Local energies of the spin-1 Ising–Heisenberg asymmetric sawtooth chain with a field along z

Each cell n ∈ ℤ has spins aₙ and bₙ of length 1 (ħ = 1), and

H = Σₙ [aₙ·bₙ + 1.5 bᶻₙaᶻₙ₊₁ + 0.5 aₙ·aₙ₊₁ − 2 (aᶻₙ + bᶻₙ)].

Bound the ground-state energy per cell, e, by Barta's inequality with Jastrow functions.

Bounds are rounded outwards (lower ones down, upper ones and ⟨H⟩ up). Gaps come from the printed bounds.

Turning a₁, b₂, a₃, b₄, … by π about z leaves no positive off-diagonal element. The ground state is then nonnegative, so for any ψ > 0, e is an average of the local energy Hψ/ψ per cell over configurations, and at least its minimum. For spins of length s and z component m, put ψ = φ Π √binomial(2s, s + m). A step from m to m ± 1 then contributes s ∓ m in place of a square root. A pattern lists the sites in the order a₁, b₁, a₂, … and repeats. In patterns, +, 0 and − are m = 1, 0 and −1.

For φ = 1 the local energy is −1 on ++, −2.5 on +0, −4 on +−, −3.5 on 0+, −4.5 on ++−+ and −4.25 on 0+−+, and a search of all patterns finds nothing lower than −4.5.

For φ = Πₙ u^(bᶻₙ) v^((aᶻₙ)²) w^((bᶻₙ)²), lowering aᶻₙ and raising bᶻₙ multiplies φ by u v^(−2aᶻₙ + 1) w^(2bᶻₙ + 1); lowering aᶻₙ and raising aᶻₙ₊₁, by v^(−2aᶻₙ + 2aᶻₙ₊₁ + 2) (with the values before the move).

pattern | local energy | at u = 3/2, v = 4/3, w = 3/2
++ | −1 | −1.0000
+0 | −1.5 − uv⁻¹w | −3.1875
+− | −2 − 2uv⁻¹w⁻¹ | −3.5000
0+ | −2 − u⁻¹vw⁻¹ − 0.5v² | −3.4815
++−+ | −2.5 − u⁻¹v⁻¹w⁻¹ − v⁻² | −3.3958
++−+00 | −7/3 − (2/3)u⁻¹v⁻¹w⁻¹ − (1/6)(u⁻¹vw + uvw) − (1/3)v⁻² | −3.4653

Each piece of the local energy depends on at most three consecutive spins, so a configuration is a path through overlapping words, and the lowest is a cycle. The table shows a few, including the lowest from a search of them all, the pattern +−, so e ≥ −3.5.

For φ = Πₙ u^(bᶻₙ) v^(aᶻₙbᶻₙ) w^(aᶻₙaᶻₙ₊₁) t^(bᶻₙaᶻₙ₊₁), lowering aᶻₙ and raising bᶻₙ multiplies φ by u v^(aᶻₙ − bᶻₙ − 1) w^(−aᶻₙ₋₁ − aᶻₙ₊₁) t^(−bᶻₙ₋₁ + aᶻₙ₊₁); lowering aᶻₙ and raising aᶻₙ₊₁, by v^(−bᶻₙ + bᶻₙ₊₁) w^(−aᶻₙ₋₁ + aᶻₙ − aᶻₙ₊₁ + aᶻₙ₊₂ − 1) t^(−bᶻₙ₋₁ + bᶻₙ).

pattern | local energy | at u = 3/2, v = 4/7, w = 4/5, t = 2/3
++ | −1 | −1.0000
+0 | −1.5 − uw⁻²t | −3.0625
+− | −2 − 2uvw⁻²t² | −3.1905
0+ | −2 − u⁻¹t − 0.5w⁻¹ | −3.0694
++−+ | −2.5 − u⁻¹vw² − w³ | −3.2558
++00−+ | −1 − (1/6)(u⁻¹v⁻¹t² + v⁻¹ + vt⁻¹ + uv⁻¹t⁻²) − (2/3)u⁻¹vwt⁻¹ − (1/3)wt⁻¹ | −3.2101
++−+−+ | −7/3 − (2/3)(u⁻¹v + u⁻¹vt² + w) | −3.2335
+0−+0+ | −4/3 − (1/3)(u⁻¹ + vwt⁻¹ + uwt⁻²) − (2/3)u⁻¹vw − (1/6)(t⁻¹ + v) | −3.2325
0+0+−+ | −2.5 − (1/3)(u⁻¹w⁻¹t + u⁻¹w⁻¹t²) − (2/3)u⁻¹vt − (1/6)w⁻¹ | −3.1863
++−+0+00 | −2 − 0.125(u⁻¹v⁻¹w + v⁻¹wt + w + uv⁻¹w⁻¹) − 0.25(u⁻¹w⁻¹t + wt) − 0.5u⁻¹vwt − 0.0625(v⁻¹w + vw⁻³) | −3.2746

With words of seven spins, the search finds no cycle below the pattern ++−+0+00, so e ≥ −3.2746.

A matrix-product state of bond dimension 32 gives e ≤ −3.110. Each row below optimizes one factor for every product of z components of its type, but for the conserved total, whose factor affects only ⟨H⟩ and is tuned for that. Distances count places in the order above. The factors printed above were simplified, so a row of the same type can do better. A gap is the distance to −3.110 as a fraction of |e| ≈ 3.110.

products | factors | e ≥ | gap | some lowest patterns | ⟨H⟩ in ψ | time without ⟨H⟩
one site | 3 | −3.460 | 11% | +−, 0+, ++−+ | −2.464 | 0.02 s
pairs, distance ≤ 1 | 5 | −3.409 | 9.6% | 0+, ++−+, ++−++− | −2.785 | 0.02 s
pairs, distance ≤ 2 | 7 | −3.238 | 4.1% | ++00−+, ++−+−+, +0−+0+ | −2.984 | 0.05 s
pairs, distance ≤ 3 | 9 | −3.219 | 3.5% | ++0000, ++−++−, ++−+00 | −3.002 | 0.4 s
degree ≤ 4, distance ≤ 1 | 11 | −3.386 | 8.9% | 0+, ++−+, ++−++− | −2.873 | 0.07 s
degree ≤ 4, distance ≤ 2 | 27 | −3.209 | 3.2% | +++0−0, ++00−+, ++0−0+ | −3.018 | 0.8 s

So local energies and that state give −3.209 ≤ e ≤ −3.110. The lower bound comes from the optimized factors of the row “degree ≤ 4, distance ≤ 2”, by a separate certificate that is not printed. For comparison, locally translation-invariant density matrices on six spins give e ≥ −3.180 (2 s), a gap of 0.070, which is 1.4 times narrower than the 0.099 of local energies. Altogether, with those density matrices, −3.180 ≤ e ≤ −3.110.